Free energy of the three-state Potts antiferromagnet on the square lattice

The infinite square lattice has a site at each integer (x,y). Bonds join sites that differ by (1,0) or (0,1). Each site has one of the colours a, b, c, and δᵢⱼ is 1 for equal colours and 0 otherwise. The Boltzmann weight has a factor (1/8)^δᵢⱼ for each bond. Z sums these weights on a box of N sites with free boundaries. Bound p = lim (ln Z)/N, which is −βf per site.

Bounds are rounded outwards (lower ones down, upper ones up). Gaps and percentages come from the printed numbers.

Label sublattices by x + y mod 2, and give the states a, b, c independent probabilities (1/57, 55/57, 1/57) on sublattice 0; (1/2, 0, 1/2) on sublattice 1. By Gibbs–Bogoliubov, p is at least any state's entropy plus its mean log weight, here 0.4347 + (2/57) ln(1/8), so p ≥ 0.3617.

Order the sites by y, then x, and write the weight as a product of one factor W per site, which depends on that site and on a few earlier ones, its shield. Summing over the last site turns its W into a number R(shield), and so on backwards, so each site multiplies Z by between min R and max R. Moving a positive factor from some sites in one W to their translates in another leaves p unchanged, and can make R more even. Site 0 is the origin, and its shield is the first k of 1, 2, … = (−1,0), (0,−1), (1,−1), (2,−1), (3,−1), (−2,0), (4,−1), (−3,0), (5,−1). Shield states are listed up to permuting the colours.

With nothing moved, only the sites that interact with site 0 matter.
W = (1/8)^(δ₀₁ + δ₀₂), so R(aa) = 1/64 + 2 = 129/64, R(ab) = 2×1/8 + 1 = 5/4.
Hence 5/4 ≤ e^p ≤ 129/64, and 0.223 ≤ p ≤ 0.701.

At k = 3, move factors from 1,2 to 0,3.
W = (1/8)^(δ₀₁ + δ₀₂) · (10/7)^(δ₀₃ − δ₁₂), so R(aaa) = 1/64 + 2×7/10 = 453/320, R(aab) = 7/640 + 1 + 7/10 = 219/128, R(aba) = R(abb) = 5/28 + 1/8 + 1 = 73/56, R(abc) = 2×1/8 + 10/7 = 47/28.
Hence 73/56 ≤ e^p ≤ 219/128, and 0.265 ≤ p ≤ 0.538.

Next, arbitrary moved factors are optimized for each side separately, the lower one by a local search. The upper bound is then the Markov entropy decomposition, which replaces the entropy per site by that of a site given its shield. Gaps are relative to Δ = p + 0.2877, the gain over uniformly random states, which is 0.752 at the midpoint of the best bounds.
k | shield states | p ≥ | p ≤ | gap/Δ | time
2 | 2 | 0.223 | 0.701 | 64% | 0.05 s
3 | 5 | 0.275 | 0.526 | 33% | 0.07 s
4 | 14 | 0.369 | 0.519 | 20% | 0.08 s
5 | 41 | 0.378 | 0.518 | 19% | 0.1 s
6 | 122 | 0.435 | 0.498 | 8.4% | 0.2 s
7 | 365 | 0.439 | 0.496 | 7.6% | 0.3 s
8 | 1,094 | 0.439 | 0.491 | 6.9% | 0.8 s
9 | 3,281 | 0.439 | 0.489 | 6.6% | 5 s

Adding (−2,0) at k = 6 divides the gap by 2.2, while adding (5,−1) at k = 9 removes 3.8% of it. The table's lower bounds first beat the product state's at k = 4. The Bethe approximation, 0.4459, is not excluded by the bounds. At k = 7, the upper bound is 0.701 with nothing moved, no better with one-site factors, 0.506 with pairs, 0.498 with triples and 0.496 with four-site factors, as with all factors.

The local distribution that attains the k = 9 upper bound has, uncertified, ⟨δᵢⱼ⟩ = 0.027, against 0.018 in the product state.